Flux 0 or π in the spinless t–V model on a chain with four-rings and five sites per cell

Spinless fermions move on an infinite one-dimensional lattice with sites A, B, C, D and E in each cell. Each cell's bonds, with the far end's cell offset in brackets, are of three types:
  α: A–E
  β: B–C, C–D, B–C(1), C–D(1)
  γ: B–E, E–D(1)
Coordination numbers are 1 for A, 3 for B, D and E, and 4 for C.

  H = Σ_bonds [−t T_ij + V n_i n_j],

with T_ij = c†_i c_j + h.c. and n_i = c†_i c_i. Here t = 1 and V = 1. In a second model t has the opposite sign on E–D(1), in every cell. Which has the lower ground-state energy per site e, at n = 1/10, 1/5, 2/5, 3/5 and 4/5 fermions per site?

Bounds are rounded outwards (lower ones down, upper ones up). Gaps come from the printed numbers.

Only the product of signs around a ring matters. The mean diagonal element of the k-th power of the matrix −t_ij sums closed walks of k steps. For k = 2 to 6 it is 2.8, 0, 19.6, 0 and 161.2 in the first model, and 2.8, 0, 13.2, 0 and 74.8 in the second, so rings of four sites tell them apart.

Lower bounds come from Anderson's argument. In a symmetry-averaged state equivalent terms have equal means, so one cell of H − μ Σ n_i has the same mean as any cluster operator h with the same total coefficient for each type of term. That mean is at least the lowest level of h over all particle numbers. The equivalent sites are B ~ D. In the second model the symmetries may change signs of c, so within a type a hopping on a reversed bond counts with a minus sign. The coefficients are optimized on the sites A0 B0 C0 E0 C1 D1, and then on B0 C0 E0 A1 B1 C1 D1 E1 B2 C2 D2 E2 D3, in 3 s a point. Sites are named by position, so B1 is site B of cell 1. Upper bounds are from matrix-product states of bond dimension up to 56. The gap between the two is given relative to the energy that the upper bound gains over uncorrelated sites, filled at random.

For the first model at n = 2/5, with sites numbered from 1 as listed, the coefficients on six sites, at μ = 0.686, round to
  h = −T_14 − 4(T_23 + T_25 + T_36 + T_56)/4 − 2(T_24 + T_46)/2 + n_1 n_4 + 4(n_2 n_3 + n_2 n_5 + n_3 n_6 + n_5 n_6)/4 + 2(n_2 n_4 + n_4 n_6)/2 − 0.686 n_1 − 1.372(n_2 + n_6)/2 − 0.686(n_3 + n_5)/2 − 0.686 n_4.
With 0, 1, 2, … fermions the lowest levels are about 0.00, −3.12, −4.269, −4.269, −3.03, −1.05, 3.57. The proved minimum gives e ≥ [−4.2692 + 0.686 × 2]/5 ≥ −0.5795.

For the second, the coefficients on six sites, at μ = 0.556, round to
  h = −T_14 − 2(T_23 + T_25)/2 − 2(T_36 + T_56)/2 − T_24 + T_46 + n_1 n_4 + 2(n_2 n_3 + n_2 n_5)/2 + 2(n_3 n_6 + n_5 n_6)/2 + n_2 n_4 + n_4 n_6 − 0.556 n_1 − 0.556 n_2 − 0.556 n_6 − 0.556(n_3 + n_5)/2 − 0.556 n_4.
The levels are about 0.00, −2.42, −4.335, −4.335, −3.45, 0.10, 4.22. The proved minimum gives e ≥ [−4.3347 + 0.556 × 2]/5 ≥ −0.6446.

The table's other lower bounds, including all those on 13 sites, come from separate certificates that are not shown. Unless stated otherwise, what follows uses the better lower bound in each row.
n | model | lower bound, 6 sites | lower bound, 13 sites | upper bound | uncorrelated sites | gap
1/10 | first | −0.3197 | −0.3010 | −0.2934 | 0.0140 | 2.5%
1/10 | second | −0.2829 | −0.2595 | −0.2507 | 0.0140 | 3.3%
1/5 | first | −0.5245 | −0.4847 | −0.4798 | 0.0560 | 0.91%
1/5 | second | −0.4750 | −0.4132 | −0.4012 | 0.0560 | 2.6%
2/5 | first | −0.5795 | −0.5496 | −0.5304 | 0.2240 | 2.5%
2/5 | second | −0.6446 | −0.5808 | −0.5582 | 0.2240 | 2.9%
3/5 | first | −0.3795 | −0.3678 | −0.3622 | 0.5040 | 0.65%
3/5 | second | −0.4588 | −0.4326 | −0.4224 | 0.5040 | 1.1%
4/5 | first | 0.2589 | 0.2716 | 0.2803 | 0.8960 | 1.4%
4/5 | second | 0.2791 | 0.3313 | 0.3463 | 0.8960 | 2.7%

The second energy minus the first lies, at
  n = 1/10: between −0.2595 + 0.2934 = 0.0339 and −0.2507 + 0.3010 = 0.0503, so the first model is lower.
  n = 1/5: between −0.4132 + 0.4798 = 0.0666 and −0.4012 + 0.4847 = 0.0835, so the first model is lower.
  n = 2/5: between −0.5808 + 0.5304 = −0.0504 and −0.5582 + 0.5496 = −0.0086, so the second model is lower.
  n = 3/5: between −0.4326 + 0.3622 = −0.0704 and −0.4224 + 0.3678 = −0.0546, so the second model is lower.
  n = 4/5: between 0.3313 − 0.2803 = 0.051 and 0.3463 − 0.2716 = 0.0747, so the first model is lower.
The 6-site bounds already decide n = 1/10, 1/5 and 3/5. By continuity the two energies cross between n = 1/5 and 2/5, and between n = 3/5 and 4/5.